Casimir bounds for a Heisenberg magnet on the infinite square lattice of linked tetrahedra

Site i has spin sᵢ and spin vector Sᵢ (ħ = 1), for which its name also stands. Letters name the sites of a cell, subscripts give the cell's coordinates, and H is the sum of h over all translations. Enclose the ground-state energy per cell, e₀, for
  (a) h = 2a₀₀·b₀₀ + 2b₀₀·c₀₀ + 2c₀₀·d₀₀ + 2a₀₀·d₀₀ + 3a₀₀·c₀₀ + 3b₀₀·d₀₀ + a₁₀·c₀₀ + b₀₁·d₀₀, with all spins 1
  (b) h = 4a₀₀·b₀₀ + 4b₀₀·c₀₀ + 4c₀₀·d₀₀ + 4a₀₀·d₀₀ + a₀₀·c₀₀ + b₀₀·d₀₀ + 2a₁₀·c₀₀ + 2b₀₁·d₀₀, with all spins 1/2
  (c) h = a₀₀·b₀₀ + b₀₀·c₀₀ + c₀₀·d₀₀ + a₀₀·d₀₀ + 3a₀₀·c₀₀ + 3b₀₀·d₀₀ + 2a₁₀·c₀₀ + 2b₀₁·d₀₀, with all spins 1/2

(a) Giving each term its own lowest eigenvalue, e₀ ≥ −32. Larger blocks can do better, and the addition of angular momenta solves some of them. Translates of a term count as the same term.

If the spins of two groups of sites add up to p ≥ q, the scalar product of their spin vectors is at least −q(p + 1). Allowing stars (a site with some of its neighbours), write h as the sum of the left sides in
  a₀₀·c₀₀ ≥ −1·2 = −2
  b₀₀·d₀₀ ≥ −2
  a₁₀·(c₀₀ + b₁₀ + c₁₀ + d₁₀) ≥ −1·5 = −5
  b₀₁·(d₀₀ + a₀₁ + c₀₁ + d₀₁) ≥ −5
  c₀₀·(a₀₀ + b₀₀ + d₀₀) ≥ −1·4 = −4
  d₀₀·(a₀₀ + b₀₀ + c₀₀) ≥ −4
The shared terms add up: 1 + 1 + 1 = 3 for a₀₀·c₀₀, b₀₀·d₀₀; 1 + 1 = 2 for a₀₀·b₀₀, a₀₀·d₀₀, b₀₀·c₀₀, c₀₀·d₀₀. So e₀ ≥ −22.

Over all pairs of a group with total spin S, Σ Sᵢ·Sⱼ = [S(S+1) − Σ sᵢ(sᵢ+1)]/2. Allowing fully connected groups, write h as the sum of the left sides in
  a₁₀·(c₀₀ + c₁₀) ≥ −1·3 = −3
  b₀₁·(d₀₀ + d₀₁) ≥ −3
  2[a₀₀·b₀₀ + a₀₀·c₀₀ + a₀₀·d₀₀ + b₀₀·c₀₀ + b₀₀·d₀₀ + c₀₀·d₀₀] ≥ 2(0 − 4·2)/2 = −8
Here 1 + 2 = 3 for a₀₀·c₀₀, b₀₀·d₀₀. So e₀ ≥ −14. Allowing bipartite blocks (two groups with every bond between them) gains nothing.

For an upper bound, take the state, repeated in every cell, with
  the singlets a₀₀·c₀₀ = b₀₀·d₀₀ = −2
A bond between separate factors of the state gives ⟨Sᵢᶻ⟩⟨Sⱼᶻ⟩. This gives ⟨h⟩ = 3·(−2) + 3·(−2) = −12.

Hence −14 ≤ e₀ ≤ −12, a gap of 17% of the trial energy's depth below the spectrum's mean (at 0).

(b) Term by term, e₀ ≥ −33/2.

Allowing stars, write h as the sum of the left sides in
  2a₀₀·(b₀₀ + d₀₀) ≥ −2·(1/2)·2 = −2
  a₁₀·(c₀₀ + b₁₀ + c₁₀ + d₁₀) ≥ −(1/2)·3 = −3/2
  b₀₁·(d₀₀ + a₀₁ + c₀₁ + d₀₁) ≥ −3/2
  2c₀₀·(b₀₀ + d₀₀) ≥ −2
  c₀₀·(b₀₀ + d₀₀ + a₁₀) ≥ −(1/2)·(5/2) = −5/4
  d₀₀·(a₀₀ + c₀₀ + b₀₁) ≥ −5/4
Here 2 + 1 + 1 = 4 for a₀₀·b₀₀, a₀₀·d₀₀, c₀₀·d₀₀; 1 + 1 = 2 for a₁₀·c₀₀, b₀₁·d₀₀; 1 + 2 + 1 = 4 for b₀₀·c₀₀. So e₀ ≥ −19/2 = −9.5.

Allowing fully connected groups, write h as the sum of the left sides in
  2a₁₀·(c₀₀ + b₁₀ + d₁₀) ≥ −2·(1/2)·(5/2) = −5/2
  b₀₁·(d₀₀ + a₀₁ + c₀₁) ≥ −5/4
  2c₀₀·(b₀₀ + d₀₀) ≥ −2
  d₀₀·(a₀₀ + c₀₀ + b₀₁) ≥ −5/4
  a₀₀·b₀₀ + a₀₀·c₀₀ + a₀₀·d₀₀ + b₀₀·c₀₀ + b₀₀·d₀₀ + c₀₀·d₀₀ ≥ (0 − 4·(3/4))/2 = −3/2
Here 2 + 1 + 1 = 4 for a₀₀·b₀₀, a₀₀·d₀₀, c₀₀·d₀₀; 1 + 1 = 2 for b₀₁·d₀₀; 1 + 2 + 1 = 4 for b₀₀·c₀₀. So e₀ ≥ −17/2 = −8.5. Allowing bipartite blocks gains nothing.

For an upper bound, take the state, repeated in every cell, with
  a₀₀ + c₀₀ (spin 1) and b₀₀ + d₀₀ (spin 1) coupled to spin 0, with scalar product −2
In a group of sites at its largest spin p, Sᵢ acts as sᵢ/p times the group's spin, and an inner bond gives sᵢsⱼ. This gives ⟨h⟩ = 4·(−1/2) + 4·(−1/2) + 4·(−1/2) + 4·(−1/2) + 1/4 + 1/4 = −15/2 = −7.5.

Hence −8.5 ≤ e₀ ≤ −7.5, a gap of 13% of the trial energy's depth below the spectrum's mean (at 0).

(c) Term by term, e₀ ≥ −21/2.

Allowing stars, write h as the sum of the left sides in
  a₀₀·c₀₀ ≥ −(1/2)·(3/2) = −3/4
  b₀₀·d₀₀ ≥ −3/4
  a₁₀·(c₀₀ + b₁₀ + c₁₀ + d₁₀) ≥ −3/2
  2b₀₁·(d₀₀ + d₀₁) ≥ −2
  c₀₀·(a₀₀ + b₀₀ + d₀₀ + a₁₀) ≥ −3/2
Here 1 + 1 + 1 = 3 for a₀₀·c₀₀; 1 + 2 = 3 for b₀₀·d₀₀; 1 + 1 = 2 for a₁₀·c₀₀. So e₀ ≥ −13/2 = −6.5.

Allowing fully connected groups, write h as the sum of the left sides in
  2a₁₀·(c₀₀ + c₁₀) ≥ −2
  2b₀₁·(d₀₀ + d₀₁) ≥ −2
  a₀₀·b₀₀ + a₀₀·c₀₀ + a₀₀·d₀₀ + b₀₀·c₀₀ + b₀₀·d₀₀ + c₀₀·d₀₀ ≥ −3/2
Here 2 + 1 = 3 for a₀₀·c₀₀, b₀₀·d₀₀. So e₀ ≥ −11/2 = −5.5. Allowing bipartite blocks gains nothing.

For an upper bound, take the state, repeated in every cell, with
  the singlets a₀₀·c₀₀ = b₀₀·d₀₀ = −3/4
This gives ⟨h⟩ = 3·(−3/4) + 3·(−3/4) = −9/2 = −4.5.

Hence −5.5 ≤ e₀ ≤ −4.5, a gap of 22% of the trial energy's depth below the spectrum's mean (at 0).